Ground-state phase diagram of the 4-state Potts model on the stuffed kagome lattice

The infinite stuffed kagome lattice consists of the integer points (x, y), of type A where x and y are both even and B elsewhere, with metric R² = x² + xy + y². Each site has one of 4 colours s, and H = Σ J δ(sᵢ, sⱼ), counting each pair once, with couplings labelled by symmetry class.

class | R² | example | pairs per site
1 | 1 | (0,0) to (1,0), A–B | 3/2
1′ | 1 | (1,0) to (0,1), B–B | 3/2
2 | 3 | (0,0) to (1,1), A–B | 3/2

Bound the ground-state energy per site, E₀, for all real J₁, J₁′ and J₂.

With spatial averages P = ⟨δ(sᵢ, sⱼ)⟩, the energy per site is E = (3/2)J₁P₁ + (3/2)J₁′P₁′ + (3/2)J₂P₂. An inequality that holds in every state of a small cluster can be averaged over all the cluster's symmetry images. That makes it a linear constraint on these moments in any configuration, periodic or not. Below, a, b, c, … are the values on a cluster's sites, in order, and brackets give the classes of their pairs.

On the equilateral triangle a (0,0), b (1,0), c (0,1) [ab, ac in class 1; bc in 1′], weights −1, 1, 1 give ⟨Σ N²⟩ = 3 − 4P₁ + 2P₁′ ≥ 1, or L₁ = 1 − 2P₁ + P₁′ ≥ 0. Here N is the total weight of the sites of one colour, and 4 integers with a given sum have the least Σ N² when as equal as possible.
On the triangle a (0,0), b (1,0), c (1,1) [ab in 1; bc in 1′; ac in 2], weights 1, −1, 1 give ⟨Σ N²⟩ = 3 − 2P₁ − 2P₁′ + 2P₂ ≥ 1, or L₂ = 1 − P₁ − P₁′ + P₂ ≥ 0.
On the sites of L₂, weights −1, 1, 1 give ⟨Σ N²⟩ = 3 − 2P₁ + 2P₁′ − 2P₂ ≥ 1, or L₃ = 1 − P₁ + P₁′ − P₂ ≥ 0.
On the sites of L₂, weights 1, 1, −1 give ⟨Σ N²⟩ = 3 + 2P₁ − 2P₁′ − 2P₂ ≥ 1, or L₄ = 1 + P₁ − P₁′ − P₂ ≥ 0.
On the rhombus a (0,0), b (1,0), c (0,1), d (1,1) [ab, ac in 1; bc, bd, cd in 1′; ad in 2], weights −1, 1, 1, 1 give ⟨Σ N²⟩ = 4 − 4P₁ + 6P₁′ − 2P₂ ≥ 1+1, or L₅ = 1 − 2P₁ + 3P₁′ − P₂ ≥ 0.

These, with the obvious P₁ ≥ 0, P₁′ ≥ 0 and P₂ ≥ 0, enclose a polytope with 7 vertices. As E is linear, its least value at a vertex bounds E₀ from below.

vertex | k with Lₖ = 0 | P₁ | P₁′ | P₂ | E
I | 1, 2, 3, 4 | 1 | 1 | 1 | (3J₁ + 3J₁′ + 3J₂)/2
II | 1, 3, 5 | 2/3 | 1/3 | 2/3 | (2J₁ + J₁′ + 2J₂)/2
III | 2, 4 | 0 | 1 | 0 | 3J₁′/2
IV | – | 0 | 0 | 0 | 0
V | 1, 2 | 2/3 | 1/3 | 0 | (2J₁ + J₁′)/2
VI | 1, 5 | 1/2 | 0 | 0 | 3J₁/4
VII | 3, 4, 5 | 0 | 0 | 1 | 3J₂/2

Periodic structures realize these:
I: colour 1 everywhere.
II: colour 1 at (1,1); otherwise colour 2, with periods (2,0), (0,2) (4-site cell).
III: colour 1 on type A and colour 2 on type B.
IV: colour 1 at (1,1); colour 2 at (1,0); colour 3 at (0,1); otherwise colour 4, with periods (2,0), (0,2) (4-site cell).
V: colour 1 at (0,0), (0,1), (3,1), (0,2), (1,2); otherwise colour 2, with periods (2,2), (−2,4) (12-site √3×√3 cell).
VI: colour 1 at (0,1); colour 2 at (3,1), (1,2); colour 3 at (0,0), (1,0), (2,1), (1,3); otherwise colour 4, with periods (2,2), (−2,4) (12-site √3×√3 cell).
VII: colour 1 where x − y ≡ 0 mod 3; colour 2 for 2; otherwise colour 3 (12-site √3×√3 cell).

As all 7 are realized, the bound is always exact. A realized vertex is a ground state wherever no adjacent vertex (in brackets) is lower:
I: J₁ + 2J₁′ + J₂ ≤ 0 (II), J₁ + J₂ ≤ 0 (III), J₁ + 2J₁′ + 3J₂ ≤ 0 (V), J₁ + J₁′ ≤ 0 (VII).
II: J₁ + 2J₁′ + J₂ ≥ 0 (I), J₁ + 2J₁′ + 4J₂ ≤ 0 (VI), J₂ ≥ 2J₁ + J₁′ (VII).
III: J₁ + J₂ ≥ 0 (I), J₁′ ≤ 0 (IV), J₁ ≥ J₁′ (V), J₂ ≥ J₁′ (VII).
IV: J₁′ ≥ 0 (III), J₁ ≥ 0 (VI), J₂ ≥ 0 (VII).
V: J₁ + 2J₁′ + 3J₂ ≥ 0 (I), J₁′ ≥ J₁ (III), J₁ + 2J₁′ ≤ 0 (VI).
VI: J₁ + 2J₁′ + 4J₂ ≥ 0 (II), J₁ ≤ 0 (IV), J₁ + 2J₁′ ≥ 0 (V), 2J₂ ≥ J₁ (VII).
VII: J₁ + J₁′ ≥ 0 (I), 2J₁ + J₁′ ≥ J₂ (II), J₁′ ≥ J₂ (III), J₂ ≤ 0 (IV), J₁ ≥ 2J₂ (VI).

The last table starts from the box in which each moment has its own range, and admits the Lₖ by cluster size. It counts the region's vertices and those that a structure realizes. The searches whose results were kept took under 0.01 s, with candidate clusters and inequalities already listed.

inequalities | vertices | realized | relative volume
none | 8 | 4 | 2.40
up to 3 sites | 7 | 6 | 1.03
up to 4 sites | 7 | 7 | 1.00